Density-matrix bounds for NaPH₂ as its P–H bonds stretch, (4e, 4o)

The model geometry is Cs, with these bond lengths in Å: Na–P 2.65; each P–H 1.44. Angles: H1–P–H2 92°, H1–P–Na 90°. From there P–H1 and P–H2 are set to r = 1.2, 1.44, 1.7, 2.1, 2.4, 2.9 and 3.6 Å, the pieces moving rigidly. At each point H is the Coulomb Hamiltonian of 4 electrons in the 4 natural orbitals of a ¹A′ CASSCF/cc-pVDZ solution, with 12 inner orbitals (10 a′, 2 a″) kept full. This finite model is defined by its integrals in double precision, and its lower bounds say nothing about the continuum.

Orbitals at 1.44 Å (Cs labels; main atomic weights):
1 (a′): σ(P–H); P 3p 52%, H 1s 45%
2 (a″): σ(P–H); H 1s 55%, P 3p 44%
3 (a″): σ*(P–H); P 3p 53%, H 1s 44%
4 (a′): σ*(P–H); H 1s 50%, P 3p 34%

E(r) is H's lowest singlet eigenvalue, in millihartree (mEh) from −503.748 hartree. The correlation energy will mean its depth below the restricted Hartree–Fock solution of H that is reached from Φ, the closed-shell determinant of these orbitals with most weight in that state. How do the lower bounds hold up along this path, and do MP2 or coupled cluster fall below them?

Energy bounds are rounded outwards (lower ones down, upper ones up), and MP2, CCSD and CCSD(T) energies towards E. The bounds' gaps, and the percentages that follow, come from the printed numbers, and are rounded up where marked ≤.

⟨H⟩ is linear in the one- and two-electron density matrices (the moments), so its minimum under conditions that every state obeys is a lower bound, here certified in interval arithmetic. The minimizing moments are called the optimum. With annihilators a, occupations n = a†a and their total N, ⟨B†B⟩ ≥ 0 for any linear combination B of monomials aa (D), a†a† (Q) or a†a (G). For aaa (T1) or a†aa (T2), the three-electron terms cancel in ⟨B†B + BB†⟩ ≥ 0. The moments are spin-invariant, and obey the sum rules ⟨X(N − 4)⟩ = ⟨XS_z⟩ = 0 for X = 1 or a†a.

Full CI gives the trial state Ψ (¹A′), which is numerically exact, so the gaps below are the lower bounds' own slack.
r | natural occupations | weight of Φ | correlation energy | E ≤
1.2 Å | 1.99 1.98 0.01 0.01 | 0.99 | 22.5 | 38.827
1.44 Å | 1.98 1.97 0.02 0.02 | 0.98 | 30.2 | −30.128
1.7 Å | 1.95 1.95 0.05 0.05 | 0.95 | 43.5 | −4.969
2.1 Å | 1.87 1.87 0.13 0.13 | 0.87 | 74.2 | 70.685
2.4 Å | 1.77 1.77 0.23 0.23 | 0.78 | 106 | 117.906
2.9 Å | 1.52 1.51 0.49 0.48 | 0.57 | 175 | 164.136
3.6 Å | 1.20 1.20 0.80 0.80 | 0.32 | 278 | 182.458

Lower bounds, with each gap as a share of the correlation energy:
r | DQ | DQG | DQG+T1 | DQG+T1+T2
1.2 Å | 24.03 (66%) | 37.848 (4.4%) | 38.820 (0.031%) | 38.826 (≤ 0.0045%)
1.44 Å | −41.35 (37%) | −30.824 (2.3%) | −30.133 (0.017%) | −30.129 (≤ 0.0034%)
1.7 Å | −26.5 (49%) | −5.866 (2.1%) | −4.994 (0.057%) | −4.971 (≤ 0.0046%)
2.1 Å | 29.3 (56%) | 69.239 (1.9%) | 70.525 (0.22%) | 70.659 (0.035%)
2.4 Å | 56.5 (58%) | 115.88 (1.9%) | 117.502 (0.38%) | 117.823 (0.078%)
2.9 Å | 50.6 (65%) | 160.58 (2.0%) | 163.513 (0.36%) | 164.013 (0.070%)
3.6 Å | 14.4 (60%) | 180.832 (0.58%) | 182.350 (0.039%) | 182.424 (0.012%)
mean seconds | 0.01 | 0.02 | 0.03 | 0.05

Next is the DQG optimum, uncertified. An eigenvalue is the least value of a condition's mean square over B with coefficients of norm 1 (– if above −10⁻⁵).
r | DQG gap | largest difference from Ψ's occupations | T1 eigenvalue | T2 eigenvalue | gap closed by T1
1.2 Å | 0.979 | 0.0012 | −0.0015 | −0.0027 | 99.3%
1.44 Å | 0.696 | 0.0016 | −0.0016 | −0.0029 | 99.3%
1.7 Å | 0.897 | 0.0028 | −0.0035 | −0.0061 | 97%
2.1 Å | 1.446 | 0.0035 | −0.0092 | −0.016 | 89%
2.4 Å | 2.026 | 0.0046 | −0.016 | −0.029 | 80%
2.9 Å | 3.556 | 0.0012 | −0.040 | −0.068 | 82%
3.6 Å | 1.626 | 0.037 | −0.068 | −0.11 | 93%

At 1.44 Å, Ψ has the leading weights |2200⟩ 0.977, |1111⟩ 0.010, |2020⟩ 0.0051 (digits are occupations of that point's natural orbitals, in order). The DQG optimum violates T1, for example on orbitals 2 [σ(P–H)] and 3, 4 [σ*(P–H)]. Take B₁ = a₄↓a₄↑a₂↑ and B₂ = a₃↓a₃↑a₂↑ (braces are anticommutators).
rounded mean of | Ψ | DQG
{B₁†, B₁} = n₂↑n₄↑n₄↓ + (1−n₂↑)(1−n₄↑)(1−n₄↓) = 1 − n₂↑ − n₄↑ − n₄↓ + n₂↑n₄↑ + n₂↑n₄↓ + n₄↑n₄↓ | 0.0084 | 0.0109
{B₂†, B₂} = n₂↑n₃↑n₃↓ + (1−n₂↑)(1−n₃↑)(1−n₃↓) | 0.0045 | 0.0035
{B₁†, B₂} = [n₂↑ + (1−n₂↑)]a†₄↑a†₄↓a₃↓a₃↑ = a†₄↑a†₄↓a₃↓a₃↑ | 0.0061 | 0.0072
In the last column the cross term's size exceeds the Cauchy–Schwarz limit √(0.0109×0.0035) = 0.0062. For B = B₁ − 2B₂, ⟨B†B + BB†⟩ = 0.0109 + 4×0.0035 − 4×0.0072 = −0.0039, against 0.0020 in Ψ. Alone, this 2×2 block gives E ≥ −30.396, closing 61% of the gap.

That optimum also violates T2, for example on orbitals 1, 2 [σ(P–H)] and 3, 4 [σ*(P–H)]. Take B₁ = a†₃↓a₄↑a₂↓ and B₂ = a†₄↓a₄↑a₁↓.
rounded mean of | Ψ | DQG
{B₁†, B₁} = n₂↓(1−n₃↓)n₄↑ + (1−n₂↓)n₃↓(1−n₄↑) = n₃↓ − n₂↓n₃↓ + n₂↓n₄↑ − n₃↓n₄↑ | 0.0084 | 0.0108
{B₂†, B₂} = n₁↓n₄↑(1−n₄↓) + (1−n₁↓)(1−n₄↑)n₄↓ | 0.0051 | 0.0034
{B₁†, B₂} = −[n₄↑ + (1−n₄↑)]a†₂↓a†₄↓a₃↓a₁↓ = −a†₂↓a†₄↓a₃↓a₁↓ | 0.0065 | 0.0071
In the last column the cross term's size exceeds the Cauchy–Schwarz limit √(0.0108×0.0034) = 0.0061. For B = B₁ − 2B₂, ⟨B†B + BB†⟩ = 0.0108 + 4×0.0034 − 4×0.0071 = −0.0040, against 0.0028 in Ψ. Alone, this 2×2 block gives E ≥ −30.585, closing 34% of the gap.

At 2.9 Å, where the DQG gap is largest in mEh, Ψ has the leading weights |2200⟩ 0.566, |1111⟩ 0.177, |2020⟩ 0.091. The DQG optimum violates T2, for example on orbitals 1, 2 [σ(P–H)] and 4 [σ*(P–H)]. Take B₁ = a†₁↓a₄↓a₂↑ and B₂ = a†₂↓a₄↓a₁↑.
rounded mean of | Ψ | DQG
{B₁†, B₁} = (1−n₁↓)n₂↑n₄↓ + n₁↓(1−n₂↑)(1−n₄↓) = n₁↓ − n₁↓n₂↑ − n₁↓n₄↓ + n₂↑n₄↓ | 0.186 | 0.193
{B₂†, B₂} = n₁↑(1−n₂↓)n₄↓ + (1−n₁↑)n₂↓(1−n₄↓) | 0.031 | 0.000
{B₁†, B₂} = −[n₄↓ + (1−n₄↓)]a†₂↑a†₂↓a₁↓a₁↑ = −a†₂↑a†₂↓a₁↓a₁↑ | −0.068 | −0.080
In the last column B₂ has a mean square of about zero, which by Cauchy–Schwarz leaves no room for such a cross term. For B = B₁ + 2B₂, ⟨B†B + BB†⟩ = 0.193 + 4×0.000 − 4×0.080 = −0.127, against 0.038 in Ψ. Alone, this 2×2 block gives E ≥ 161.85, closing 36% of the gap.

That optimum also violates T1, for example on orbitals 1, 2 [σ(P–H)] and 4 [σ*(P–H)]. Take B₁ = a₄↑a₂↓a₂↑ and B₂ = a₄↑a₁↓a₁↑.
rounded mean of | Ψ | DQG
{B₁†, B₁} = n₂↑n₂↓n₄↑ + (1−n₂↑)(1−n₂↓)(1−n₄↑) = 1 − n₂↑ − n₂↓ − n₄↑ + n₂↑n₂↓ + n₂↑n₄↑ + n₂↓n₄↑ | 0.181 | 0.193
{B₂†, B₂} = n₁↑n₁↓n₄↑ + (1−n₁↑)(1−n₁↓)(1−n₄↑) | 0.025 | 0.000
{B₁†, B₂} = [n₄↑ + (1−n₄↑)]a†₂↑a†₂↓a₁↓a₁↑ = a†₂↑a†₂↓a₁↓a₁↑ | 0.068 | 0.080
For B = B₁ − 2B₂, the last column gives ⟨B†B + BB†⟩ = 0.193 + 4×0.000 − 4×0.080 = −0.127, against 0.009 in Ψ. Alone, this 2×2 block gives E ≥ 161.73, closing 32% of the gap.

At 3.6 Å, Ψ has the leading weights |2200⟩ 0.316, |1111⟩ 0.237, |2020⟩ 0.165. The DQG optimum violates T1, for example on orbitals 1, 2 [σ(P–H)] and 4 [σ*(P–H)]. Take B₁ = a₄↑a₂↓a₂↑ and B₂ = a₄↑a₁↓a₁↑.
rounded mean of | Ψ | DQG
{B₁†, B₁} = n₂↑n₂↓n₄↑ + (1−n₂↑)(1−n₂↓)(1−n₄↑) = 1 − n₂↑ − n₂↓ − n₄↑ + n₂↑n₂↓ + n₂↑n₄↑ + n₂↓n₄↑ | 0.328 | 0.239
{B₂†, B₂} = n₁↑n₁↓n₄↑ + (1−n₁↑)(1−n₁↓)(1−n₄↑) | 0.002 | 0.000
{B₁†, B₂} = [n₄↑ + (1−n₄↑)]a†₂↑a†₂↓a₁↓a₁↑ = a†₂↑a†₂↓a₁↓a₁↑ | 0.028 | 0.114
For B = B₁ − 2B₂, the last column gives ⟨B†B + BB†⟩ = 0.239 + 4×0.000 − 4×0.114 = −0.217, against 0.224 in Ψ. Alone, this 2×2 block gives E ≥ 181.390, closing 34% of the gap.

MP2, CCSD (iterated from the CISD amplitudes) and CCSD(T) are floating-point values for the same H, on the restricted Hartree–Fock solution that Φ relaxes to. A value below a lower bound is marked with the first rung that shows it. A – means that the method was not run, the reference being too poor, or did not converge. A ? means that the printed bounds do not decide. Unmarked values lie above E.
r | HOMO–LUMO gap (hartree) | MP2 | CCSD | CCSD(T)
1.2 Å | 1.11 | 45.7 | 38.830 | 38.827 ?
1.44 Å | 0.93 | −19.3 | −30.121 | −30.127
1.7 Å | 0.72 | 12.7 | −4.943 | −4.962
2.1 Å | 0.50 | 104.7 | 70.711 | 70.648 < DQG+T1+T2
2.4 Å | 0.40 | 168.6 | 117.64 < DQG+T1+T2 | 117.53 < DQG+T1+T2
2.9 Å | 0.29 | 247.5 | 159.4 < DQG | 159.3 < DQG
3.6 Å | 0.20 | 289.7 | – | –
CCSD(T) is below this H's exact energy at 2.1 Å, 2.4 Å and 2.9 Å, at 2.9 Å by at least 164.013 − 159.3 = 4.713 mEh (2.7% of the correlation energy). CCSD is below this H's exact energy at 2.4 Å and 2.9 Å, at 2.9 Å by at least 164.013 − 159.4 = 4.613 mEh (2.6% of the correlation energy).

One point's lower bound and another's upper bound enclose E(3.6 Å) − E(1.44 Å), which the trial energies put at 212.586.
conditions | at least | at most | width over that
DQG | 180.832 − (−30.128) = 210.96 | 182.458 − (−30.824) = 213.282 | 1.1%
DQG+T1 | 182.350 − (−30.128) = 212.478 | 182.458 − (−30.133) = 212.591 | 0.053%
DQG+T1+T2 | 182.424 − (−30.128) = 212.552 | 182.458 − (−30.129) = 212.587 | 0.016%
DQ proves that 1.44 Å is the lowest of these points in this orbital space.